Classical Heisenberg spins on the honeycomb lattice, with J₁, J₃ and J₄

The infinite honeycomb lattice consists of the integer points (x, y) with x − y not divisible by 3, with metric R² = x² + xy + y². Each site has a classical unit vector S in three dimensions, and H = Σ J Sᵢ·Sⱼ, counting each pair once, with couplings labelled by symmetry class.

class | R² | example | pairs per site
1 | 1 | (1,0) to (0,1) | 3/2
3 | 4 | (−1,0) to (1,0) | 3/2
4 | 7 | (−2,0) to (0,1) | 3

Bound the ground-state energy per site, E₀, for (J₁, J₃, J₄) = (−10, 2, 1), (−8, −4, 3), (−8, 1, 1) and (4, −1, 1).

Decimal bounds are rounded outwards (lower ones down, upper ones up). The field that saturates the spins is rounded up, and gaps come from the printed bounds.

The Luttinger–Tisza method relaxes |S| = 1 on every site to ⟨|S|²⟩ = 1 on average. The energy is then a quadratic form in Fourier modes, so E₀ ≥ min λ(k), where λ is the lowest eigenvalue of Λ = ½ Σ J e^(ik·r), summed over the separations r from one sublattice to another. Here k·r = ux + vy, and the sublattices are those of (0,1) and (1,0). The nonzero upper entries are
Λ₁₂ = (1/2)J₁(e^(i(u−v)) + e^(iv) + e^(−iu)) + (1/2)J₃(e^(2iu) + e^(−2iv) + e^(i(−2u+2v))) + (1/2)J₄(e^(i(3u−2v)) + e^(i(2u−3v)) + e^(i(u+2v)) + e^(i(−u+3v)) + e^(i(−2u−v)) + e^(i(−3u+v)))

Symmetric points of the zone, with some exact eigenvalues, are:
k₁ = (0°, 0°): (−3J₁ − 3J₃ − 6J₄)/2, (3J₁ + 3J₃ + 6J₄)/2
k₂ = (120°, 0°): 0 (×2)
k₃ = (120°, 60°): (3J₃ − J₁ − 2J₄)/2, (J₁ − 3J₃ + 2J₄)/2

For (−10, 2, 1), in terms of each class's mean C = ⟨Sᵢ·Sⱼ⟩, the energy per site is E = −15C₁ + 3C₃ + 3C₄ ≥ −21. A squared sum of the spins a, b, c, … of a cluster is never negative, and averaging it over the cluster's symmetry images constrains these means. Brackets give the classes of its pairs. Elaborate squares can do better than simple ones, but are listed only where they match the best bound from λ.
On the 4-site cluster a (0,−1), b (1,0), c (2,0), d (0,1) [bc, bd in class 1; ab, cd in a further class 2, with R² = 3; ad in 3; ac in 4], ⟨|a − b + c + d|²⟩ = 4 − 4C₁ + 2C₃ + 2C₄, so L₁ = 2 − 2C₁ + C₃ + C₄ ≥ 0. So E + 15 = 3L₁ + 9(1 − C₁) ≥ 0.
In floating point, λ = −9, 0, −7 at the symmetric points. The least found is −11.1803, at k = (30°, −30°). A grid of N steps along each reciprocal period misses at most B(2π/N)²/8, where B sums bounds on Λ's second derivatives in those phases. With B = 64/3, the grids N = 8, 64, 8192 (refined only where needed, in interval arithmetic) each have the least λ = −11.1803, and so prove E₀ ≥ −12.9, −11.207, −11.1804, in 2 s.
Coplanar spins at azimuth k·r + φ on the site at r (one φ for each sublattice), with k = (0°, −51.8°), φ = (0°, 0°), all at polar angle 90° (as whenever none is given), have C = (0.745606, 0.176572, −0.175323) and E ≤ −11.1803. So −11.1804 ≤ E₀ ≤ −11.1803. Relative to the size of the upper bound, the gaps were 88% (bonds), 34% (squares) and 0.00089% (Luttinger–Tisza, all from the grid and rounding). The lower bound used only ⟨|S|²⟩ = 1, so it holds for every mode. The uniform mode has eigenvalue −9, so at magnetization M, E ≥ −11.1804 + 2.1804M², and a field h ≥ 4.37, which adds −hM, saturates the spins.

For (−8, −4, 3), E = −12C₁ − 6C₃ + 9C₄ ≥ −27.
On the 5-site cluster a (1,0), b (2,0), c (−1,1), d (0,2), e (1,2) [ab, de in 1; ac, ad, be, cd in 2; ae, bd in 3; bc, ce in 4], L₂ = ⟨|b + c + e − a − d|²⟩ = 5 − 4C₁ − 4C₃ + 4C₄ ≥ 0. So E + 111/8 = (3/2)L₁ + (15/8)L₂ + (3/2)(1 − C₁) ≥ 0.
Here λ = −9, 0, −5 at the symmetric points. The least found is −12.0434, at k = (29.6°, −29.6°). With B = 44, the grids N = 8, 64, 8192 have the least λ = −12.0416, −12.0416, −12.0434, and so prove E₀ ≥ −15.5, −12.095, −12.0435.
Coplanar spins with k = (29.6°, −29.6°), φ = (0°, −17.8°) have C = (0.70129, 0.25949, −0.23011) and E ≤ −12.0434. So −12.0435 ≤ E₀ ≤ −12.0434. The gaps were 124% (bonds), 15% (squares) and 0.00083% (Luttinger–Tisza, all from the grid and rounding).

For (−8, 1, 1), E = −12C₁ + (3/2)C₃ + 3C₄ ≥ −33/2. Better, E + 195/16 = (9/4)L₁ + (3/16)L₂ + (27/4)(1 − C₁) ≥ 0.
Here λ = −15/2, 0, −9/2 at the symmetric points. The least found is −9.2131, at k = (50.3°, 0°). With B = 52/3, the grids N = 8, 64, 8192 have the least λ = −9.1788, −9.2129, −9.21305, and so prove E₀ ≥ −10.6, −9.234, −9.2131.
Coplanar spins with k = (50.3°, 0°), φ = (0°, 0°) have C = (0.75918, 0.21070, −0.13965) and E ≤ −9.2130. So −9.2131 ≤ E₀ ≤ −9.2130. The gaps were 79% (bonds), 32% (squares) and 0.0011% (Luttinger–Tisza, all from the grid and rounding).

For (4, −1, 1), E = 6C₁ − (3/2)C₃ + 3C₄ ≥ −21/2.
On a (1,0), b (2,0), c (−1,1), d (0,2) [ab in 1; ac, ad, cd in 2; bd in 3; bc in 4], ⟨|2a + 3b + 2c − d|²⟩ = 18 + 12C₁ − 6C₃ + 12C₄, so L₃ = 3 + 2C₁ − C₃ + 2C₄ ≥ 0. So E + 15/2 = (3/2)L₃ + 3(1 + C₁) ≥ 0.
Here λ = −15/2, 0, −9/2 at the symmetric points. The least found is −15/2, at k₁.
Collinear spins with k = (0°, 0°), φ = (0°, 180°) have C = (−1, −1, −1) and E = −15/2. So E₀ = −15/2. The gaps were 40% (bonds) and 0 (squares).